A dilute three-dimensional Bose gas with one repulsive step

Spinless bosons fill space, with ħ = mass = 1 and a pair potential v(r) that is 1 up to r = 1 and 0 beyond. We bound the ground-state energy per particle, e, in the thermodynamic limit, at the densities n = 0.0005, n = 5×10⁻⁷, n = 5×10⁻⁹ and n = 10⁻¹⁴.

Bounds on e are rounded outwards (lower ones down, upper ones up), and the gaps between them come from the printed numbers. Each k² is rounded down.

Solve ∇²f = vf outwards, with sinh(κr)/r and cosh(κr)/r, κ = √v: κ = 1 gives f′/f = 0.3130 at r = 1. Matching 1 − a/r gives the scattering length a = 0.3130/1.313 = 0.2384. Energies marked * are in units of the dilute limit, 2πna. The mean field would give e* ≤ 1.399.

Dyson's lemma. If −∇²f + vf = k²f has f > 0 and f′ ≥ 0 up to R, then integrating along rays in the other particles' Voronoi cells gives H ≥ k²X/2, where X counts the particles with a neighbour within R. The others form a packing, so their share is at most √2/(nR³) (Hales), and e ≥ k²(1 − share)/2.

From above, take such an f with f′(b) just above 0, scaled to 1 from b on. Its product over pairs has e = (n/2)∫g(v − ½∇²ln f) (Jackson–Feenberg). The bracket is nonnegative, and as f ≤ 1 the pair distribution obeys g ≤ f²/(1 − h)², with h = n∫(1 − f²). So e ≤ e₂/(1 − h)², where e₂ = (n/2)∫(f′² + vf²).

Quantity | n = 0.0005 | n = 5×10⁻⁷ | n = 5×10⁻⁹ | n = 10⁻¹⁴
na³ | 6.77×10⁻⁶ | 6.77×10⁻⁹ | 6.77×10⁻¹¹ | 1.35×10⁻¹⁶
R | 17 | 180 | 860 | 70000
k² | 0.000149 | 1.22×10⁻⁷ | 1.12×10⁻⁹ | 2.08×10⁻¹⁵
packed share | 0.5757 | 0.485 | 0.4447 | 0.412
e* ≥ | 0.0422 | 0.0419 | 0.0415 | 0.0408
b | 6 | 60 | 300 | 20000
h | 0.01084 | 0.00108 | 0.000270 | 2.40×10⁻⁶
e₂* | 1.04971 | 1.0048 | 1.00095 | 1.0000
e* ≤ | 1.0729 | 1.0070 | 1.0015 | 1.0001

Cells (Lieb–Yngvason). In Neumann cells of side ℓ, keep a share η of the kinetic energy, with gap Δ = ηπ²/(2ℓ²), and turn the rest into UX, with U = (1 − η)k²/2. In the constant state |0⟩ of p particles, let q be the chance that a pair is within R, and q₀ ≤ 1 its value without walls. Then ⟨X⟩ ≥ x = p(q/q₀)(1 − (1 − q₀)^(p−1)), and counting pairs gives ⟨X²⟩/⟨X⟩ ≤ w = min(p, p(p − 1)q[2 + (p − 2)(4q₀ + (p − 3)q)]/x). Since X ≥ X|0⟩⟨0|X/⟨X⟩, the cell's energy Eₚ is at least the smaller root of E² − (Δ + Uw)E + ΔUx, and E₁ = 0. If Eₚ ≥ μp − c up to a p at which Eₚ ≥ μp, superadditivity extends that to all p, and e ≥ μ − c/(nℓ³). The tables show a few p, and their x, w and Eₚ* use unrounded inputs.

n = 0.0005: ℓ = 17, R = 6.3, k² = 0.00306 and η = 0.39 give Δ* = 8.89, U* = 1.25 and q = 0.1351. Take μ* = 0.3565.
p | 2 | 5 | 8
x | 0.2701 | 1.954 | 4.122
w | 2.000 | 5.000 | 8.000
Eₚ* | 0.2693 | 1.601 | 2.853
Eₚ* − μ*p | −0.4437 | −0.1815 | 0.001
The worst of all p ≤ 8 is p = 2, so e* ≥ 0.3565 − 0.4437/2.4565, which certifies 0.175.

n = 5×10⁻⁷: ℓ = 210, R = 45, k² = 0.00000792 and η = 0.25 give Δ* = 37.4, U* = 3.97 and q = 0.03199. Take μ* = 0.7063.
p | 2 | 4 | 9 | 13
x | 0.06397 | 0.3682 | 1.997 | 4.001
w | 2.000 | 2.495 | 5.187 | 9.145
Eₚ* | 0.2102 | 1.184 | 5.659 | 9.199
Eₚ* − μ*p | −1.2024 | −1.6412 | −0.6977 | 0.0171
The worst of all p ≤ 13 is p = 4, so e* ≥ 0.7063 − 1.6412/4.6305, which certifies 0.351.

n = 5×10⁻⁹: ℓ = 1200, R = 190, k² = 1.04×10⁻⁷ and η = 0.19 give Δ* = 86.9, U* = 5.62 and q = 0.01382. Take μ* = 0.9586.
p | 2 | 4 | 8 | 17 | 26
x | 0.02764 | 0.1631 | 0.7365 | 3.325 | 7.401
w | 2.000 | 2.197 | 2.957 | 6.671 | 13.63
Eₚ* | 0.1378 | 0.8098 | 3.602 | 14.83 | 26.37
Eₚ* − μ*p | −1.7794 | −3.0246 | −4.0668 | −1.4662 | 1.4464
The worst of all p ≤ 26 is p = 8, so e* ≥ 0.9586 − 4.0668/8.64, which certifies 0.487.

n = 10⁻¹⁴: ℓ = 170000, R = 11000, k² = 5.37×10⁻¹³ and η = 0.058 give Δ* = 661, U* = 16.9 and q = 0.001054. Take μ* = 1.562.
p | 2 | 24 | 49 | 110 | 170
x | 0.002108 | 0.5746 | 2.414 | 11.89 | 27.57
w | 2.000 | 2.619 | 4.613 | 15.59 | 35.51
Eₚ* | 0.03387 | 9.214 | 38.47 | 177.9 | 331.0
Eₚ* − μ*p | −3.09013 | −28.274 | −38.068 | 6.08 | 65.46
The worst of all p ≤ 170 is p = 49, so e* ≥ 1.562 − 38.068/49.13, which certifies 0.787.

Result | n = 0.0005 | n = 5×10⁻⁷ | n = 5×10⁻⁹ | n = 10⁻¹⁴
e* ≥, cells reoptimized for Temple's Ux(Δ − Uw)/(Δ − Ux) | 0.154 | 0.313 | 0.468 | 0.784
best gap/upper bound | 84% | 65% | 51% | 21%